Ten spins with all-to-all anisotropic exchange: bounds from sums of squares

Ten spins ½ in a fully symmetric state have ferromagnetic couplings along x and antiferromagnetic ones along y, in a field (0, 0, 25). On the 11 states of S = 5, with [S_x, S_y] = iS_z,
H = −3 S_x² + S_y² − 25 S_z.
Bound the lowest eigenvalue E.

Bounds are rounded outwards (lower ones down, upper ones up). Gaps and percentages come from the printed numbers, unless stated otherwise.

A coherent state along the unit vector n has ⟨S_x²⟩ = 22.5 n_x² + 2.5, so ⟨H⟩ = −67.5 n_x² + 22.5 n_y² − 125 n_z − 5. At n = (0.38, 0, √0.8556), E ≤ −130.37. At the unrounded minimum the curvatures of ⟨H⟩/S are 3.852 and 36.00, so harmonic fluctuations would lower its −130.370 by (√36.00 − √3.852)²/4, to −134.445 (uncertified). With m the projection on the unrounded best n, the states m = 4 and 3 lie 19.9 and 40.6 above m = 5, and |⟨5|H|3⟩| ≈ 12.0. Mixing m ≥ 3 gives E ≤ −133.704, m ≥ 1 gives E ≤ −134.905 and m ≥ −3 gives E ≤ −135.825.

Berezin–Lieb. H is an integral over coherent-state projectors, which resolve the identity, of a function found by S_x → 6 n_x and S_x² → 6·6.5 n_x² − 3. So E is at least that function's minimum on the sphere. The function is −117 n_x² + 39 n_y² − 150 n_z + 6. Adding 117 (n² − 1) and completing squares, E ≥ 6 − 117 − 75²/117 ≥ −159.08.

Real squares. Adding 3 times the Casimir S_x² + S_y² + S_z² = 30 gives H + 90 = 4 S_y² + 3 S_z² − 25 S_z. Completing each square, E ≥ −90 − 12.5²/3 ≥ −142.09. Equality would need the sharp values S_y = 0 and S_z ≈ 4.17, against ΔS_x ΔS_y ≥ |⟨S_z⟩|/2 ≈ 2.085.

Complex squares are positive too, and bring in the commutators:
A = 0.09 S_x + 0.6 iS_y, A†A = 0.0081 S_x² + 0.36 S_y² − 0.054 S_z,
B = 3.09 S_z − 12.2, B†B = 9.5481 S_z² − 75.396 S_z + 148.84.
With 3.09 times the Casimir,
H + 92.7 = 0.09 S_x² + 4.09 S_y² + 3.09 S_z² − 25 S_z = A†A/0.09 + B†B/3.09 + r S_y² − 12.2²/3.09,
where r = 4.09 − 0.6²/0.09 ≈ 0.090 > 0. So E ≥ −92.7 − 12.2²/3.09 ≥ −140.87.

Diagonalization gives E ≤ −135.83421, which is about 5.46 below the best coherent state's −130.370. Gaps are shares of that 5.46. The ground state's unrounded moments give ⟨A†A/0.09⟩ ≈ 1.1, ⟨B†B/3.09⟩ ≈ 3.8 and ⟨r S_y²⟩ ≈ 0.073. The harmonic estimate is too high by 25%. The best sums of squares of polynomials of degree d in the spin give these bounds, beside the (uncertified) moments of their dual solutions. Each row has its own certificate, which isn't printed, so d = 1 can beat the rounded squares above.
d | operators | E ≥ | gap | ⟨S_x²⟩ | ⟨S_y²⟩ | ⟨S_z²⟩ | ⟨S_z⟩ | time
1 | 4 | −140.83824 | 92% | 14.02 | 0.28 | 15.70 | 3.96 | 20 ms
2 | 9 | −135.84033 | 0.11% | 7.18 | 0.81 | 22.01 | 4.60 | 60 ms
3 | 16 | −135.83423 | 0.00037% | 7.16 | 0.81 | 22.03 | 4.61 | 0.1 s
exact | – | −135.83422 | – | 7.16 | 0.81 | 22.03 | 4.61 | –

For other spins, with the linear terms multiplied by S/5, the energy, that scale and each method's gap are below. The row S = 5 uses the figures above, and the others unrounded ones.
S | E ≤ | scale | Berezin–Lieb | real squares | d = 1 | d = 2
5/2 | −35.79 | 2.05 | 689% | 170% | 129% | ≤0.01%
5 | −135.83 | 5.46 | 426% | 115% | 92% | 0.11%
10 | −525.84 | 11.5 | 363% | 108% | 94% | 0.58%
20 | −2064.20 | 19.5 | 427% | 149% | 139% | 3.8%